Young-diagram inequalities for the SU(4) ladder with staggered dimerization

For each n ∈ ℤ, the sites aₙ and bₙ have four states (colours), P swaps two sites, and

H = Σₙ [4 P(bₙ, aₙ₊₁) + 3 P(aₙ, bₙ₊₁) + 6 P(aₙ, bₙ)].

Bound the ground-state energy per cell, e, in exact rationals.

Bounds and percentage ranges are rounded outwards (lower ends down, upper ends up), but values after ≈ are rounded to the nearest. The gap and percentages come from the printed bounds.

Averaged over n, let x = ⟨P(bₙ, aₙ₊₁)⟩, y = ⟨P(aₙ, bₙ₊₁)⟩ and z = ⟨P(aₙ, bₙ)⟩, so that e = 4x + 3y + 6z. A block here is two groups of sites, with one coupling inside each and one between them. The sum P(A) of all swaps in a group equals Σ(column − row) over the boxes of its Young diagram, which has at most four rows and is written by row lengths. The swaps across are P(A; B) = P(A ∪ B) − P(A) − P(B), and α⊗β → γ gives the diagrams of A, B and A ∪ B. A block's lowest level, averaged over its images under the lattice's symmetries, is a linear inequality on the means, and a linear program combines these.

Single bonds give x ≥ −1, y ≥ −1 and z ≥ −1, so e ≥ −4 − 3 − 6 = −13. Such blocks of three, four, five or six gain nothing in x, y and z alone.

Bring in the uncoupled p = ⟨P(aₙ, aₙ₊₁) + P(bₙ, bₙ₊₁)⟩/2, which must cancel in the end:
- P(a₁, b₁, a₃, b₃; a₂, b₂) is least for [211]⊗[2] → [2211], at −5 + 2 − 1 = −4, tied with [22]⊗[11] → [2211], [22]⊗[2] → [222] and [31]⊗[11] → [3111], so x + y + 2p ≥ −2.
- 2P(a₁, a₂; b₁) − P(a₁, a₂) is least for [11]⊗[1] → [111], at 2(−3 + 1) − (−1) = −3, tied with [2]⊗[1] → [21], so 2x + 2z − p ≥ −3.
- 2P(b₁, b₂; a₁) − P(b₁, b₂) is least for [11]⊗[1] → [111], at 2(−3 + 1) − (−1) = −3, tied with [2]⊗[1] → [21], so 2y + 2z − p ≥ −3.
Then e = (7/6)(x + y + 2p) + (17/12)(2x + 2z − p) + (11/12)(2y + 2z − p) + (4/3)z ≥ −7/3 − 17/4 − 11/4 − 4/3 = −32/3 ≈ −10.6667. An optimal point is x = −2/3, y = −2/3, z = −1, p = −1/3.

Bring in the uncoupled q = ⟨P(aₙ, aₙ₊₂) + P(bₙ, bₙ₊₂)⟩/2, which must cancel in the end:
- 3P(a₁, a₂, a₃; b₂) − P(a₁, a₂, a₃) is least for [111]⊗[1] → [1111], at 3(−6 + 3) − (−3) = −6, tied with [21]⊗[1] → [211] and [3]⊗[1] → [31], so 3x + 3y + 3z − 2p − q ≥ −6.
- P(a₁, a₂, b₂, b₃; b₁, a₃) is least for [211]⊗[2] → [2211], at −5 + 2 − 1 = −4, tied with [22]⊗[11] → [2211], [22]⊗[2] → [222] and [31]⊗[11] → [3111], so x + z + p + q ≥ −2.
Then e = (11/13)(3x + 3y + 3z − 2p − q) + (6/13)(x + y + 2p) + (1/13)(2x + 2z − p) + (11/13)(x + z + p + q) + (32/13)z ≥ −66/13 − 12/13 − 3/13 − 22/13 − 32/13 = −135/13 ≈ −10.3846. An optimal point is x = −9/13, y = −7/13, z = −1, p = −5/13, q = 1/13.

All two-group blocks of up to six among seven consecutive sites (ordered a₁, b₁, a₂, …), with 9 unknowns, give e ≥ −83/8 = −10.375 from 7 inequalities, a separate certificate that is not printed. The uncoupled p and q were picked with hindsight, by trying subsets of the means in this program's certificate.

From above, take products of antisymmetrized blocks. A swap is −1 inside one, and between blocks its mean is the chance of equal colours. Periods of 1, 2, 3 and 4 cells were searched.
- Single sites, repeated every cell: give colour 1 to a₁ and colour 2 to b₁. Then x = 0, y = 0 and z = 0, so e ≤ 0.
- Pairs, repeated every two cells: antisymmetrize a₁b₁ in colours {1, 2} and a₂b₂ in colours {3, 4}. Then x = 0, y = 0 and z = −1, so e ≤ −6.
- Up to four sites, repeated every two cells: antisymmetrize a₁b₁a₂b₂ in a singlet. Then x = (−1 + 1/4)/2 = −3/8, y = (−1 + 1/4)/2 = −3/8 and z = −1, so e ≤ −69/8 = −8.625.

Numerically, weighted clusters of 8 sites certify e ≥ −9.721 (2 s), and a matrix-product state of bond dimension 32 certifies e ≤ −9.165 (8 s). The gap between the rational bounds −83/8 (from all two-group blocks) and −69/8 is 1.75, about 14% of the best upper bound's depth below the infinite-temperature energy of 3.25. By the numerical bounds, the rational lower bound's own error is 37 to 70% of that gap.

The matrix-product state has x = −0.53292, y = −0.44056, z = −0.95205, p = −0.31891 and q = 0.30205 (uncertified). Its excess over −135/13, which includes its own error, is the sum of each inequality's slack times its multiplier:

inequality | slack | multiplier | product
3x + 3y + 3z − 2p − q ≥ −6 | 0.55918 | 11/13 | 0.4732
x + y + 2p ≥ −2 | 0.38870 | 6/13 | 0.1794
2x + 2z − p ≥ −3 | 0.34897 | 1/13 | 0.0268
x + z + p + q ≥ −2 | 0.49817 | 11/13 | 0.4215
z ≥ −1 | 0.04795 | 32/13 | 0.1180

These products, from the rounded means, add up to 1.2189.